The anatomy of a DQG certificate for triplet stannylene (SnH₂), (6e, 6o)

The model geometry, chosen for the triplet, is C2v, with these bond lengths in Å: each Sn–H 1.72. Angle: H1–Sn–H2 119°. H is the Coulomb Hamiltonian of 6 electrons in the 6 natural orbitals of a ³B₁ CASSCF/def2-SVP (core potential on Sn) solution, with 9 inner orbitals (4 a₁, 1 a₂, 2 b₁, 2 b₂) kept full. This finite model is defined by its integrals in double precision, and its lower bounds say nothing about the continuum.

Orbitals (C2v labels; main atomic weights):
1 (a₁): σ(Sn–H); Sn 5s 54%, H 1s 40%
2 (b₂): σ(Sn–H); H 1s 59%, Sn 5p 39%
3 (a₁): on Sn; Sn 5p 58%, Sn 5s 27%
4 (b₁): Sn 5pπ
5 (a₁): σ*(Sn–H); H 1s 45%, Sn 5p 35%
6 (b₂): σ*(Sn–H); Sn 5p 55%, H 1s 40%

The determinant Φ with occupations |221100⟩ and unpaired spins up lies at −214.4433 hartree. E is H's lowest triplet eigenvalue, in millihartree (mEh) from there, and −E will be called the correlation energy. Which spin and symmetry blocks of the D, Q and G conditions carry the lower bound, and which squares hold its slack?

Energy bounds are rounded outwards (lower ones down, upper ones up). The gaps and percentages that follow come from the printed numbers, except the channels' shares in Φ and Ψ, which are rounded to add up to 100%.

⟨H⟩ is linear in the one- and two-electron density matrices (the moments), so its minimum under conditions that every state obeys is a lower bound, here certified in interval arithmetic. The minimizing moments are called the optimum. With annihilators a, occupations n = a†a and their total N, ⟨B†B⟩ ≥ 0 for any linear combination B of monomials aa (D), a†a† (Q) or a†a (G). For aaa (T1) or a†aa (T2), the three-electron terms cancel in ⟨B†B + BB†⟩ ≥ 0. T2′ is ⟨B†B + CC†⟩ ≥ 0, where C is of type a†aa and B adds single annihilators to it. The moments are averaged over the triplet (Φ's and Ψ's below, too), and obey the sum rules ⟨S²⟩ = 2 and ⟨X(N − 6)⟩ = 0 for X = 1 or a†a. So the 6 electrons form 5 singlet and 10 triplet pairs, as do the 6 holes. The singlet operators are P(p,q) = (a_p↑a_q↓ + a_q↑a_p↓)/√2, P(p,p) = a_p↑a_p↓ and C(p,q) = (a†_p↑a_q↑ + a†_p↓a_q↓)/√2, and the triplets are represented by R(p,q) = a_p↑a_q↑ and M(p,q) = a†_p↑a_q↓. Each condition thus splits into a singlet and a triplet channel, which are matrices with a row for each operator.

Full CI (51 ³B₁ functions) gives a state Ψ with the leading weights |221100⟩ 0.964, |111111⟩ 0.0071, |201120⟩ 0.0059, |202110⟩ 0.0042, |112101⟩ 0.0032, |210111⟩ 0.0032 and occupations 1.978, 1.958, 1.003, 1.000, 0.037, 0.023. Ψ proves E ≤ −35.280 and is numerically exact, so a lower bound's gap to that is its own slack. DQG gives E ≥ −45.52 in 0.05 s, a gap of 10.24 mEh, or 29% of the correlation energy.

The multipliers found write H − L = Σ w B†B, with L the bound and w ≥ 0 in mEh, up to the sum rules and the spin average. So in Φ the squares add up to −L = 45.52 mEh. These are the largest, with the leading terms of each normalized B (all such details are uncertified).
block | terms of B that annihilate Φ | its other terms | w | ⟨B†B⟩ in Φ | product
G triplet A₁ | 0.73 M(1,5) − 0.59 M(2,6) − 0.22 M(1,3) + … | −0.09 M(4,4) − 0.08 M(5,3) + 0.08 M(6,2) − 0.07 M(5,1) + 0.06 M(3,3) + … | 551 | 0.018 | 9.92
G triplet B₂ | 0.66 M(2,5) − 0.61 M(1,6) + 0.24 M(5,6) + … | 0.10 M(3,2) − 0.09 M(5,2) + 0.06 M(6,1) + 0.02 M(6,3) | 484 | 0.017 | 8.23
G singlet B₂ | 0.48 C(1,2) − 0.45 C(5,6) − 0.42 C(2,5) + … | −0.07 C(5,2) + 0.05 C(6,3) + 0.03 C(3,2) + 0.01 C(6,1) | 615 | 0.0062 | 3.81
D singlet A₁ | 0.56 P(2,6) + 0.50 P(6,6) − 0.43 P(1,5) + … | 0.08 P(2,2) + 0.05 P(1,1) + 0.02 P(1,3) | 345 | 0.010 | 3.45
That is 56% of the sum.

In Ψ they add up to the gap, and the bound would be exact if every B annihilated Ψ. These are the largest there.
block | terms of B that annihilate Φ | its other terms | w | ⟨B†B⟩ in Ψ | product
G triplet A₁ | 0.73 M(1,5) − 0.59 M(2,6) − 0.22 M(1,3) + … | −0.09 M(4,4) − 0.08 M(5,3) + 0.08 M(6,2) − 0.07 M(5,1) + 0.06 M(3,3) + … | 551 | 0.0019 | 1.05
G singlet B₁ | 0.86 C(3,4) − 0.42 C(4,5) − 0.26 C(1,4) + … | −0.06 C(4,1) − 0.05 C(5,4) | 113 | 0.0069 | 0.780
Q singlet B₁ | 0.97 P†(1,4) − 0.20 P†(3,4) | 0.13 P†(4,5) | 98.5 | 0.0064 | 0.630
G singlet B₂ | 0.64 C(2,5) + 0.50 C(3,6) − 0.35 C(6,5) + … | −0.08 C(6,3) − 0.06 C(3,2) + … | 84.3 | 0.0069 | 0.582
That is 30% of the sum.

Each channel's share of those two sums, over all its squares before rounding, and the bound without it:
channel | rows | in Φ | in Ψ | E ≥ without it | factor on the gap
D singlet | 21 | 18% | 16% | −50.14 | ×1.45
D triplet | 15 | < 1% | 4% | −45.66 | ×1.01
Q singlet | 21 | 22% | 25% | −52.24 | ×1.66
Q triplet | 15 | < 1% | < 1% | −45.52 | ×1.00
G singlet | 36 | 19% | 28% | −65.5 | ×2.95
G triplet | 36 | 41% | 27% | −51.81 | ×1.61

Without the G singlet, the optimum violates G, for example on orbitals 4 [Sn 5pπ] and 5 [σ*(Sn–H)]. Take B₁ = a†₄↑a₅↑ and B₂ = a†₄↓a₅↓.
rounded mean of | Ψ | optimum
B₁†B₁ = (1−n₄↑)n₅↑ = n₅↑ − n₄↑n₅↑ | 0.009 | −0.008
B₂†B₂ = (1−n₄↓)n₅↓ = n₅↓ − n₄↓n₅↓ | 0.009 | −0.008
B₁†B₂ = a†₅↑a₄↑a†₄↓a₅↓ = −a†₄↓a†₅↑a₅↓a₄↑ | −0.001 | −0.022
The last column's −0.008 for B₁ is already impossible, and the cross term makes it worse. For B = B₁ + B₂, ⟨B†B⟩ = −0.008 − 0.008 − 2×0.022 = −0.060, against 0.016 in Ψ.

Without the Q singlet, the optimum violates Q, for example on orbitals 1 [σ(Sn–H)] and 4 [Sn 5pπ]. Take B₁ = a†₄↑a†₄↓ and B₂ = a†₁↑a†₁↓.
rounded mean of | Ψ | optimum
B₁†B₁ = (1−n₄↑)(1−n₄↓) = 1 − n₄↑ − n₄↓ + n₄↑n₄↓ | 0.000 | 0.026
B₂†B₂ = (1−n₁↑)(1−n₁↓) = 1 − n₁↑ − n₁↓ + n₁↑n₁↓ | 0.004 | 0.017
B₁†B₂ = a₄↓a₄↑a†₁↑a†₁↓ = a†₁↑a†₁↓a₄↓a₄↑ | 0.000 | −0.074
In the last column the cross term's size exceeds the Cauchy–Schwarz limit √(0.026×0.017) = 0.021. For B = B₁ + B₂, ⟨B†B⟩ = 0.026 + 0.017 − 2×0.074 = −0.105, against 0.004 in Ψ.

Without the G triplet, the optimum violates G, for example on orbitals 5, 6 [σ*(Sn–H)]. Take B₁ = a†₆↑a₅↓ and B₂ = a†₅↑a₆↓.
rounded mean of | Ψ | optimum
B₁†B₁ = n₅↓(1−n₆↑) = n₅↓ − n₅↓n₆↑ | 0.0130 | 0.0094
B₂†B₂ = (1−n₅↑)n₆↓ = n₆↓ − n₅↑n₆↓ | 0.0063 | 0.0021
B₁†B₂ = a†₅↓a₆↑a†₅↑a₆↓ = −a†₅↑a†₅↓a₆↓a₆↑ | −0.0059 | −0.0075
In the last column the cross term's size exceeds the Cauchy–Schwarz limit √(0.0094×0.0021) = 0.0044. For B = B₁ + B₂, ⟨B†B⟩ = 0.0094 + 0.0021 − 2×0.0075 = −0.0035, against 0.0075 in Ψ.

Without the D singlet, the optimum violates D, for example on orbitals 4 [Sn 5pπ] and 5 [σ*(Sn–H)]. Take B₁ = a₅↓a₅↑ and B₂ = a₄↓a₄↑.
rounded mean of | Ψ | optimum
B₁†B₁ = n₅↑n₅↓ | 0.009 | 0.016
B₂†B₂ = n₄↑n₄↓ | 0.000 | −0.008
B₁†B₂ = a†₅↑a†₅↓a₄↓a₄↑ | 0.000 | −0.042
The last column's −0.008 for B₂ is already impossible, and the cross term makes it worse. For B = B₁ + B₂, ⟨B†B⟩ = 0.016 − 0.008 − 2×0.042 = −0.076, against 0.009 in Ψ.

Dropping a single symmetry block of G gives these lower bounds, and factors on the gap.
symmetry | rows | singlet | triplet
A₁ | 14 | −52.20 (×1.65) | −51.11 (×1.55)
A₂ | 4 | −45.61 (×1.01) | −45.52 (×1.00)
B₁ | 6 | −45.91 (×1.04) | −45.52 (×1.00)
B₂ | 12 | −51.38 (×1.57) | −48.72 (×1.31)

Adding three-index channels to DQG, one at a time:
added | rows | E ≥ | gap closed | seconds
T1 doublet | 70 | −37.191 | 81% | 0.08
T1 quartet | 20 | −44.65 | 8.5% | 0.04
T2′ doublet | 222 | −35.573 | 97% | 0.2
T2′ quartet | 90 | −41.08 | 43% | 0.09
all four | 402 | −35.538 | 97% | 0.3